A particle in a wavy disc with the harmonics 1 and 2

A hard wall follows (ρ cos t, ρ sin t), with ρ = 1 + 0.15 cos t − 0.15 cos 2t. Bound the lowest eigenvalue λ of the continuum −∇² inside.

Bounds, including those on the sums u and v, are rounded outwards (lower ones down, upper ones up). Percentages come from the printed bounds.

The area is 1.0225π, so Faber–Krahn gives λ ≥ 5.655. In polar coordinates, these two sums solve −∇²ψ = k²ψ exactly, for k = 2.4 and 2.46:

u = J₀(2.4r) + 0.38 J₁(2.4r) cos θ − 0.44 J₂(2.4r) cos 2θ + 0.08 J₃(2.4r) cos 3θ − 0.26 J₄(2.4r) cos 4θ
v = J₀(2.46r) + 0.44 J₁(2.46r) cos θ − 0.44 J₂(2.46r) cos 2θ + 0.07 J₃(2.46r) cos 3θ − 0.25 J₄(2.46r) cos 4θ

Along the part of the wall that symmetry doesn't repeat, with each term rounded to four decimals and left out if that gives zero:

t | r | u on the wall | v on the wall
0° | 1.000 | 0.0025 + 0.1977 − 0.1896 + 0.0158 − 0.0167 = 0.0097 | −0.0283 + 0.2230 − 0.1937 + 0.0146 − 0.0175 = −0.0019
15° | 1.015 | −0.0161 + 0.1880 − 0.1664 + 0.0116 − 0.0088 = 0.0083 | −0.0468 + 0.2116 − 0.1698 + 0.0107 − 0.0092 = −0.0035
30° | 1.055 | −0.0640 + 0.1610 − 0.0991 + 0.0100 = 0.0079 | −0.0945 + 0.1799 − 0.1008 + 0.0104 = −0.0050
45° | 1.106 | −0.1221 + 0.1223 − 0.0139 + 0.0234 = 0.0097 | −0.1516 + 0.1354 − 0.0128 + 0.0243 = −0.0047
60° | 1.150 | −0.1684 + 0.0803 + 0.1044 − 0.0212 + 0.0132 = 0.0083 | −0.1968 + 0.0880 + 0.1055 − 0.0195 + 0.0138 = −0.0090
75° | 1.169 | −0.1871 + 0.0401 + 0.1822 − 0.0155 − 0.0139 = 0.0058 | −0.2148 + 0.0438 + 0.1837 − 0.0142 − 0.0145 = −0.0160
90° | 1.150 | −0.1684 + 0.2089 − 0.0265 = 0.0140 | −0.1968 + 0.2110 − 0.0275 = −0.0133
105° | 1.091 | −0.1055 − 0.0458 + 0.1757 + 0.0135 − 0.0112 = 0.0267 | −0.1354 − 0.0508 + 0.1783 + 0.0124 − 0.0116 = −0.0071
120° | 1.000 | 0.0025 − 0.0988 + 0.0948 + 0.0158 + 0.0084 = 0.0227 | −0.0283 − 0.1115 + 0.0969 + 0.0146 + 0.0087 = −0.0196
135° | 0.894 | 0.1409 − 0.1513 + 0.0087 + 0.0113 = 0.0096 | 0.1109 − 0.1730 + 0.0080 + 0.0119 = −0.0422
150° | 0.795 | 0.2770 − 0.1912 − 0.0730 + 0.0037 = 0.0165 | 0.2494 − 0.2207 − 0.0754 + 0.0039 = −0.0428
165° | 0.725 | 0.3745 − 0.2128 − 0.1111 − 0.0051 − 0.0027 = 0.0428 | 0.3493 − 0.2470 − 0.1152 − 0.0048 − 0.0028 = −0.0205
180° | 0.700 | 0.4095 − 0.2191 − 0.1218 − 0.0066 − 0.0047 = 0.0573 | 0.3853 − 0.2547 − 0.1263 − 0.0062 − 0.0049 = −0.0068

A fine grid with a bound on the second derivative proves u ≥ 0.0057 and v ≤ −0.0018 on the whole wall. As v(0) = 1, a nodal domain of v lies inside, so λ ≤ 2.46² = 6.0516. If u were negative somewhere inside, that nodal domain would have the level 2.4², and so by Faber–Krahn an area of at least 1.004π. For r ≤ 0.15, |Jₘ(x)| ≤ (x/2)ᵐ/m! gives u ≥ J₀(0.36) − 0.076 > 0. The remaining area 1π is too small. So u is positive, and by Barta λ ≥ 2.4² = 5.76. Linear programs for the coefficients, which must leave a margin for the gaps in the grid, give:

highest order | lower | upper | gap/upper | time
0 | 4.2 | 11.9 | 65% | 0.2 s
1 | 4.37 | 7.78 | 44% | 0.4 s
2 | 5.70 | 6.14 | 7.2% | 0.4 s
4 | 5.82 | 6.00 | 3.0% | 0.5 s
7 | 5.882 | 5.945 | 1.1% | 0.6 s
11 | 5.905 | 5.921 | 0.27% | 1.1 s
17 | 5.9112 | 5.9148 | 0.061% | 1.9 s

The best lower bound, 5.9112, beats Faber–Krahn by 4.5%.